Sum-rule bounds on the polarizability of ClCP

ClCP is linear, in the order Cl–C–P along z. It has Cl–C = 1.65 Å and C–P = 1.55 Å. Ĥ is the Coulomb Hamiltonian of 6 electrons (32 more are frozen) in 6 orbitals: 11σ² 4π⁴ of Hartree–Fock (RHF) in aug-cc-pVDZ, and the 3 virtual combinations spanning their coupled response to an electric field along z. Its rounded integrals define a finite-basis problem, not the continuum one. Energies are in Eh, with totals counted from E(RHF) = −838.046 Eh. The Fock levels are 11σ −0.507 (78% on P), 4π −0.370 (47% on P), v₁ 0.098 and v₂ 0.183. Percentages are uncertified weights of orbitals on atoms and, below, of vectors in excitations i → a of the RHF determinant (only the largest are listed).

ψ is the lowest of 55 ¹A₁ states (in C₂v). An excited state n, at ω above it, has strength s = |⟨n|Z|ψ⟩|², where Z sums the electrons' coordinates. Bound α_zz = 2Σs/ω in atomic units, from the sums m_k = Σsωᵏ, which are expectation values in ψ, and a sharp floor under ω. Bounds are rounded outwards. Widths are taken from the printed bounds; other table entries, intermediate steps and diagnostics use unrounded values.

Z takes ψ into 54 excited ¹A₁ states, as 72% 4π → v₁ and 24% 11σ → v₂. The lowest (99% 4π → v₁) has ω ≥ Δ = 0.241. Both ψ and Δ come from an untimed diagonalization, and are then verified. The sums are m₀ = 11.5286, m₁ = 4.65526, m₂ = 1.91763 and m₃ = 0.810989. Putting every ω at Δ gives Unsöld's α_zz ≤ 2m₀/Δ = 23.057/0.241 ≈ 95.7. The mean is a₁ = m₁/m₀ = 0.40380, so by convexity α_zz ≥ 23.057/0.40380 ≈ 57.1. With the variance b₁² = m₂/m₀ − a₁² ≈ 0.00328, the worst case is a 2×2 matrix with elements a₁, b₁ and a* that has one level at Δ. That needs a* = 0.241 + 0.00328/(0.40380 − 0.241) ≈ 0.261, so α_zz ≤ 23.057/(0.40380 − 0.00328/0.2612) ≈ 59.0. From m₃ the true element is a₂ ≈ 0.5650, and 23.057/(0.40380 − 0.00328/0.5650) ≈ 57.93 is a lower bound again. In general the sums through m_2k fix k Lanczos steps, and α_zz = 2m₀/(a₁ − b₁²/(a₂ − b₂²/…)). As the derivatives of 1/ω alternate in sign, this is too low when cut off after a_k (Gauss), and too high when closed by the a* that puts a pole at Δ (Radau):
k | a_k | b_k | a* | α_zz ≥ | ≤ | width/middle
1 | 0.4038 | 0.05728 | 0.2612 | 57.1 | 59.0 | 3.3%
2 | 0.5650 | 0.2567 | 0.4579 | 57.93 | 58.23 | 0.52%
3 | 1.026 | 0.2922 | 0.3914 | 58.042 | 58.077 | 0.060%
4 | 1.235 | 0.2605 | 0.3214 | 58.0515 | 58.0536 | 0.0036%

The 4 steps take 0.6 ms. At k = 2, Gauss puts the rounded strengths 10.46 at 0.386 and 1.07 at 0.583, and Radau 0.57 at 0.241, 10.80 at 0.407 and 0.16 at 0.779. The uncertified spectrum's main lines are 7.17 at 0.364 (94% 4π → v₁), 2.31 at 0.464 (48% 4π² → v₁²) and 2.01 at 0.467 (52% 4π² → v₁²). Radau's pole at Δ gives 8.1% of its bound, but that level is dark. The upper side has 59% of the unrounded slack. The oscillator strengths sum to 2m₁ = 9.31, against 6 active electrons, and Kirkwood's continuum formula 4m₀²/6 = 88.61 is no lower bound here: it exceeds the upper one.

For comparison, coupled Hartree–Fock with all electrons and all of aug-cc-pVDZ gives α_zz = 79.0 (uncertified). At a frequency ν < 0.241, 2/ω becomes 1/(ω − ν) + 1/(ω + ν). At k = 4, the ν² coefficient of α_zz lies in [383.33, 383.69], and α_zz(ν) in:
ν | k = 1 | k = 2 | k = 4
0.072 | [58.9, 61.5] | [59.95, 60.41] | [60.1124, 60.1168]
0.14 | [64.9, 70.3] | [66.4, 67.8] | [66.744, 66.767]
0.22 | [81.2, 129.5] | [84.7, 103.7] | [86.08, 86.70]

Changing Cl–C from 1.65 Å, with new orbitals:
Cl–C | Δ | m₀ | a₁ | b₁ | α_zz at k = 1 | at k = 4
1.40 Å | 0.216 | 11.46 | 0.3658 | 0.0583 | [62.6, 65.3] | [63.7857, 63.7874]
1.90 Å | 0.250 | 12.19 | 0.4041 | 0.0471 | [60.3, 61.6] | [60.7749, 60.7767]

So α_zz is lower at 1.65 Å than at any other value shown.